A lower bound worked in full for ClPF with P–Cl at 3.5 Å, (3e, 3o)

The model geometry is Cs, with these bond lengths in Å: P–F 1.61; P–Cl 2.05. Angle: Cl–P–F 101°. From there P–Cl is set to 3.5 Å, the pieces moving rigidly. H is the Coulomb Hamiltonian of 3 electrons in the 3 natural orbitals of a ²A″ CASSCF/cc-pVDZ solution, with 19 inner orbitals (15 a′, 4 a″) kept full.

Orbitals (Cs labels; main atomic weights):
1 (a′): σ(P–Cl); Cl 3p 56%, P 3p 42%
2 (a″): P 3pπ
3 (a′): σ*(P–Cl); P 3p 54%, Cl 3p 44%

With E_pq = Σ_σ a†_pσ a_qσ, and leaving out the constant energy of the nuclei and inner orbitals, H = Σ h_pq E_pq + ½ Σ (pq|rs)(E_pq E_rs − δ_qr E_ps). The integrals below, rounded to whole millihartrees (mEh), define this finite model, whose lower bounds say nothing about the continuum. Those not related to them by permutation symmetry are zero.
h₁₁ = −918, h₂₂ = −883, h₃₃ = −866, h₁₃ = −8
(11|11) = 327, (22|22) = 425, (33|33) = 328, (11|22) = 249, (11|33) = 323, (22|33) = 279
(12|12) = 10, (13|13) = 156, (23|23) = 14
(11|13) = −46, (12|23) = 11, (13|22) = 111, (13|33) = −16

Enclose its lowest doublet energy E by a trial state and a certificate short enough to check.

Energy bounds are rounded outwards (lower ones down, upper ones up), and floors on eigenvalues and the certificate's constant are rounded down. Gaps come from the printed energies.

The determinant Φ with occupations |210⟩ has E₀ = 2h₁₁ + h₂₂ + (11|11) + 2(11|22) − (12|12) = −1904. These orthogonal functions have its spin:
E₃₁²Φ/2, with coupling to Φ (13|13) = 156, lies −2h₁₁ + 2h₃₃ − (11|11) + (33|33) − 2(11|22) + 2(22|33) + (12|12) − (23|23) = 161 above it
E₃₂E₂₁Φ, with squared norm 2 and coupling to Φ h₁₃ + (11|13) + (12|23) + (13|22) = 68
On Φ and these, H − E₀ has the lower triangle [0; 156, 161; 68, 65, 38]. The coefficients 1, −0.57, −0.13 give E ≤ −1904 − 132.9359/1.3587 ≤ −2001.84. Full CI, which is numerically exact, gives E ≤ −2006.436, so the correlation energy E₀ − E is 102.436 mEh.

On 3 electrons, H is a sum over pairs of K = (h + h′)/2 + v, where h and h′ act on the pair's two electrons and v is their repulsion. A doublet has on average 1.5 singlet and 1.5 triplet pairs. Each costs at least K's lowest eigenvalue for its spin (the D condition). The normalized pair 11 has 2×(−918)/2 + 327 = −591.0, and 12 has (−918 − 883)/2 + 249 ± 10. Here are K's blocks, as rounded lower triangles, each with a floor on its eigenvalues that was proved by exact elimination.
Singlet 11, 13, 22, 33: [−591.0; −70.7, −413.0; 10.0, 15.6, −458.0; 156.0, −28.3, 14.0, −538.0] ≥ −727.1
Singlet 12, 23: [−641.5; 118.0, −581.5] ≥ −733.3
Triplet 12, 23: [−661.5; −96.0, −609.5] ≥ −735.0
Triplet 13: −725.0
So E ≥ −1.5×733.3 − 1.5×735.0 ≥ −2202.5, a gap of 191% of the correlation energy.

Holes give the Q condition. The full shell has the Fock elements F₁₁ = −918 + 327 + 2×249 − 10 + 2×323 − 156 = 387, F₂₂ = −883 + 425 + 2×249 − 10 + 2×279 − 14 = 574, F₃₃ = −866 + 328 + 2×323 − 156 + 2×279 − 14 = 496 and F₁₃ = 141, and the energy tr(h + F) = −1210. Its 3 holes have −F for h and the same repulsion, and form 1.5 singlet and 1.5 triplet pairs.
Singlet 11, 13, 22, 33: [−60.0; −164.8, 37.5; 10.0, 15.6, −149.0; 156.0, −122.3, 14.0, −168.0] ≥ −279.5
Singlet 12, 23: [−221.5; 51.5, −242.0] ≥ −284.3
Triplet 12, 23: [−241.5; −29.5, −270.0] ≥ −288.6
Triplet 13: −274.5
So E ≥ −1210 − 1.5×284.3 − 1.5×288.6 ≥ −2069.4, a gap of 61%.

Subtracting squares first does better. Let γ_pq = ⟨E_pq⟩ and Γ_pq,rs = Σ_στ ⟨a†_pσ a†_qτ a_sτ a_rσ⟩ = Γ_qp,sr = Γ_rs,pq in a real state, so that ⟨H⟩ = Σ h_pq γ_pq + ½ Σ (pr|qs) Γ_pq,rs. ‖B‖² is ⟨B†B⟩ summed over any spin components, and P†_pq = a†_p↑a†_q↓ + a†_q↑a†_p↓ (one term if p = q).
s₁ = ‖P†₁₁ − 0.74P†₁₃ + 0.61P†₃₃‖² = 2.4673 − 1.5476γ₁₁ − 0.9197γ₃₃ + 2.3828γ₁₃ + 0.5Γ₁₁,₁₁ + 0.5476Γ₁₃,₁₃ + 0.5476Γ₁₃,₃₁ + 0.18605Γ₃₃,₃₃ − 1.48Γ₁₁,₁₃ + 0.61Γ₁₁,₃₃ − 0.9028Γ₁₃,₃₃
s₂ = ‖P†₁₃ + 0.54P†₁₁ + 0.34P†₃₃‖² = 2.4072 − 1.2916γ₁₁ − 1.1156γ₃₃ − 1.76γ₁₃ + 0.1458Γ₁₁,₁₁ + Γ₁₃,₁₃ + Γ₁₃,₃₁ + 0.0578Γ₃₃,₃₃ + 1.08Γ₁₁,₁₃ + 0.1836Γ₁₁,₃₃ + 0.68Γ₁₃,₃₃

In ⟨H⟩ − 165.4s₁ − 5.8s₂, these coefficients change:
constant: −2.4673×165.4 − 2.4072×5.8 ≥ −422.06
γ₁₁: −918 + 1.5476×165.4 + 1.2916×5.8 ≈ −654.54
γ₃₃: −866 + 0.9197×165.4 + 1.1156×5.8 ≈ −707.41
γ₁₃: −16 − 2.3828×165.4 + 1.76×5.8 ≈ −399.91
Γ₁₁,₁₁: 163.5 − 0.5×165.4 − 0.1458×5.8 ≈ 79.95
Γ₁₃,₁₃: 323 − 0.5476×165.4 − 5.8 ≈ 226.63
Γ₁₃,₃₁: 156 − 0.5476×165.4 − 5.8 ≈ 59.63
Γ₃₃,₃₃: 164 − 0.18605×165.4 − 0.0578×5.8 ≈ 132.89
Γ₁₁,₁₃: −92 + 1.48×165.4 − 1.08×5.8 ≈ 146.53
Γ₁₁,₃₃: 156 − 0.61×165.4 − 0.1836×5.8 ≈ 54.04
Γ₁₃,₃₃: −32 + 0.9028×165.4 − 0.68×5.8 ≈ 113.38
Sharing each, unrounded, among its equal moments gives new integrals, and a new K.
Singlet 11, 13, 22, 33: [−494.63; −37.78, −394.72; 10.00, 15.56, −458.00; 54.04, −61.22, 14.00, −441.63] ≥ −528.34
Singlet 12, 23: [−509.77; 22.02, −502.21] ≥ −528.34
Triplet 12, 23: [−529.77; −0.02, −530.21] ≥ −530.22
Triplet 13: at least −513.98
So E ≥ −422.06 − 1.5×528.34 − 1.5×530.22 = −2009.90, a gap of 3.4%, and with the short trial state −2009.90 ≤ E ≤ −2001.84.

What each square buys, with the weights optimized afresh each time:
square | E ≥ with those up to it | E ≥ with all but it
s₁ | −2012.4 | −2202.4
s₂ | −2009.9 | −2012.4

A semidefinite program over all squares of aa, a†a† and a†a (DQG) certifies −2008.69 (a gap of 2.2%, in 0.01 s). Adding T1 and T2′, the sums of two squares of cubic operators whose three-electron terms cancel, gives −2006.437 (exact but for rounding).